A sum of squares for a multi-spin Ising model in a transverse field on a graph of seven sites and nine bonds

Each site has a spin ½ with Pauli matrices X, Y, Z, and a string is a product of these. Enclose the lowest eigenvalue E₀ of
  (a) H = −2Z₁Z₂Z₃Z₄ − 2Z₃Z₄Z₅Z₆ − 2Z₅Z₆Z₇ − X₁ − X₂ − X₃ − X₄ − X₅ − X₆ − X₇
  (b) H = Z₁Z₂Z₃Z₄ + 4Z₃Z₄Z₅Z₆ + 4Z₅Z₆Z₇ − 3X₁ − 3X₂ − 5X₃ − 5X₄ − 5X₅ − 5X₆ − 2X₇

Bounds are rounded outwards (lower ones down, upper ones up). Unless stated otherwise, percentages come from the rounded numbers as printed.

(a) Giving each term its own lowest eigenvalue, E₀ ≥ −13. The aim is to write the energy as a constant plus squares A†A, whose means cannot be negative. H is unchanged by the site permutation (1 2)(3 4)(5 6). Average the ground state over the group that this generates, and write ≃ between operators that then have equal means. Then H ≃ −2Z₁Z₂Z₃Z₄ − 2Z₃Z₄Z₅Z₆ − 2Z₅Z₆Z₇ − 2X₁ − 2X₃ − 2X₅ − X₇. In A†A, two strings with real coefficients leave a cross term only if they commute, and a relative factor i reverses that. Take
  A₁ = 2 − 3X₅ − iZ₅Z₆Y₇ − 2iZ₃Z₄Y₅Z₆
    A₁†A₁ = 18 − 12X₅ + 6Y₅Z₆Y₇ − 12Z₃Z₄Z₅Z₆
  A₂ = 6 − 3Z₁Z₂Z₃Z₄ − 5X₁ − Z₁Z₂Z₅Z₆
    A₂² = 71 − 36Z₁Z₂Z₃Z₄ − 60X₁ − 12Z₁Z₂Z₅Z₆ + 6Z₃Z₄Z₅Z₆
  A₃ = 3 − 6Z₃Z₄Z₅Z₆ + 5iZ₃Y₄Z₅Z₆ + 2Z₁Z₂Z₅Z₆
    A₃†A₃ = 74 − 36Z₃Z₄Z₅Z₆ + 12Z₁Z₂Z₅Z₆ − 60X₄ − 24Z₁Z₂Z₃Z₄ ≃ 74 − 36Z₃Z₄Z₅Z₆ + 12Z₁Z₂Z₅Z₆ − 60X₃ − 24Z₁Z₂Z₃Z₄
  A₄ = 2 − 2Z₅Z₆Z₇ − X₅ + iZ₅Z₆Y₇
    A₄†A₄ = 10 − 8Z₅Z₆Z₇ − 4X₅ − 4X₇ − 2Y₅Z₆Y₇
Let W = 5A₁†A₁ + 2A₂² + 2A₃†A₃ + 15A₄†A₄, and compare it with the energy term by term:
operator | coefficient in W | in 60H
Z₁Z₂Z₃Z₄ | 2·(−36) + 2·(−24) = −120 | −120
Z₃Z₄Z₅Z₆ | 5·(−12) + 2·6 + 2·(−36) = −120 | −120
Z₅Z₆Z₇ | 15·(−8) = −120 | −120
X₁ | 2·(−60) = −120 | −120
X₃ | 2·(−60) = −120 | −120
X₅ | 5·(−12) + 15·(−4) = −120 | −120
X₇ | 15·(−4) = −60 | −60
Y₅Z₆Y₇ | 5·6 + 15·(−2) = 0 | 0
Z₁Z₂Z₅Z₆ | 2·(−12) + 2·12 = 0 | 0
1 | 5·18 + 2·71 + 2·74 + 15·10 = 530 | 0
So 60H ≃ W − 530. As ⟨W⟩ ≥ 0, E₀ ≥ −53/6 ≥ −8.8334.

For an upper bound, start from the state with X₁ = X₂ = X₃ = X₄ = X₅ = X₆ = X₇ = 1. With c = cos θ and s = sin θ, U = exp(iθG/2) has U†PU = cP + i·sPG if P anticommutes with G. Apply U in turn for
  G = Z₅Z₆Y₇, c₁ = 4/5, s₁ = 3/5
  G = Z₃Y₄Z₅Z₆, c₂ = 15/17, s₂ = 8/17
  G = Y₁Z₂Z₃Z₄, c₃ = 15/17, s₃ = 8/17
Only products of the fixed strings have nonzero means in the starting state, so ⟨Z₁Z₂Z₃Z₄⟩ = s₃ = 8/17, ⟨Z₃Z₄Z₅Z₆⟩ = s₂ = 8/17, ⟨Z₅Z₆Z₇⟩ = s₁ = 3/5, ⟨X₁⟩ = ⟨X₂⟩ = c₃ = 15/17, ⟨X₃⟩ = ⟨X₄⟩ = c₂c₃ = 225/289, ⟨X₅⟩ = ⟨X₆⟩ = c₁c₂ = 12/17, ⟨X₇⟩ = c₁ = 4/5. This gives ⟨H⟩ = −2·(8/17) − 2·(8/17) − 2·(3/5) − 15/17 − 15/17 − 225/289 − 225/289 − 12/17 − 12/17 − 4/5 = −2490/289 ≤ −8.6159.

Hence −8.8334 ≤ E₀ ≤ −8.6159, a gap of 2.5% of the trial energy's depth below the spectrum's mean (at 0). Numerically (uncertified) E₀ ≈ −8.7016, so the lower bound has 61% of the slack. Of the unrounded lower bound's slack in the ground state, in shares rounded to add up, the squares in turn hold 21%, 14%, 53%, 12%.

(b) Term by term, E₀ ≥ −37. Average as before. Then H ≃ Z₁Z₂Z₃Z₄ + 4Z₃Z₄Z₅Z₆ + 4Z₅Z₆Z₇ − 6X₁ − 10X₃ − 10X₅ − 2X₇. Take
  A₁ = 10 + 4Z₅Z₆Z₇ − 4X₅ − 5X₆ − X₇ + 2iY₃Z₄Z₅Z₆
    A₁†A₁ = 162 + 80Z₅Z₆Z₇ − 80X₅ − 100X₆ − 20X₇ + 40X₅X₆ + 8X₅X₇ − 16Y₃Z₄Y₅Z₆ + 10X₆X₇ − 20Y₃Z₄Z₅Y₆ ≃ 162 + 80Z₅Z₆Z₇ − 180X₅ − 20X₇ + 40X₅X₆ + 18X₅X₇ − 16Y₃Z₄Y₅Z₆ − 20Z₃Y₄Y₅Z₆
  A₂ = 4 − 4X₁ − Z₁Z₂Z₅Z₆
    A₂² = 33 − 32X₁ − 8Z₁Z₂Z₅Z₆
  A₃ = 10 + Z₁Z₂Z₃Z₄ + 4Z₃Z₄Z₅Z₆ − 4X₃ − 5X₄ − 2iZ₃Z₄Y₅Z₆
    A₃†A₃ = 162 + 20Z₁Z₂Z₃Z₄ + 80Z₃Z₄Z₅Z₆ − 80X₃ − 100X₄ + 8Z₁Z₂Z₅Z₆ − 16X₅ + 40X₃X₄ + 16Y₃Z₄Y₅Z₆ + 20Z₃Y₄Y₅Z₆ ≃ 162 + 20Z₁Z₂Z₃Z₄ + 80Z₃Z₄Z₅Z₆ − 180X₃ + 8Z₁Z₂Z₅Z₆ − 16X₅ + 40X₃X₄ + 16Y₃Z₄Y₅Z₆ + 20Z₃Y₄Y₅Z₆
Let W = A₁†A₁ + A₂² + A₃†A₃:
operator | in W | in 20H
Z₁Z₂Z₃Z₄ | 20 | 20
Z₃Z₄Z₅Z₆ | 80 | 80
Z₅Z₆Z₇ | 80 | 80
X₁ | −32 | −120
X₃ | −180 | −200
X₅ | −180 − 16 = −196 | −200
X₇ | −20 | −40
X₅X₆ | 40 | 0
X₅X₇ | 18 | 0
Y₃Z₄Y₅Z₆ | −16 + 16 = 0 | 0
Z₃Y₄Y₅Z₆ | −20 + 20 = 0 | 0
Z₁Z₂Z₅Z₆ | −8 + 8 = 0 | 0
X₃X₄ | 40 | 0
1 | 162 + 33 + 162 = 357 | 0
So 20H ≃ W − 357 − 88X₁ − 20X₃ − 4X₅ − 20X₇ − 40X₅X₆ − 18X₅X₇ − 40X₃X₄. As ⟨W⟩ ≥ 0 and no string's mean exceeds 1 in size, E₀ ≥ (−357 − 88 − 20 − 4 − 20 − 40 − 18 − 40)/20 = −29.35.

For an upper bound, start from the state with X₁ = X₂ = X₃ = X₄ = X₅ = X₆ = X₇ = 1. Apply U in turn for
  G = Z₅Y₆Z₇, c₁ = 24/25, s₁ = −7/25
  G = Z₃Y₄Z₅Z₆, c₂ = 40/41, s₂ = −9/41
Then ⟨Z₁Z₂Z₃Z₄⟩ = 0, ⟨Z₃Z₄Z₅Z₆⟩ = s₂ = −9/41, ⟨Z₅Z₆Z₇⟩ = s₁ = −7/25, ⟨X₁⟩ = ⟨X₂⟩ = 1, ⟨X₃⟩ = ⟨X₄⟩ = c₂ = 40/41, ⟨X₅⟩ = ⟨X₆⟩ = c₁c₂ = 192/205, ⟨X₇⟩ = c₁ = 24/25. This gives ⟨H⟩ = 4·(−9/41) + 4·(−7/25) − 3 − 3 − 5·(40/41) − 5·(40/41) − 5·(192/205) − 5·(192/205) − 2·(24/25) = −29.04.

Hence −29.35 ≤ E₀ ≤ −29.04, a gap of 1.1% of the trial energy's depth below the spectrum's mean (at 0). Numerically E₀ ≈ −29.1041, so the lower bound has 79% of the slack. The squares hold 22%, 18%, 8%, and the leftover terms 52%.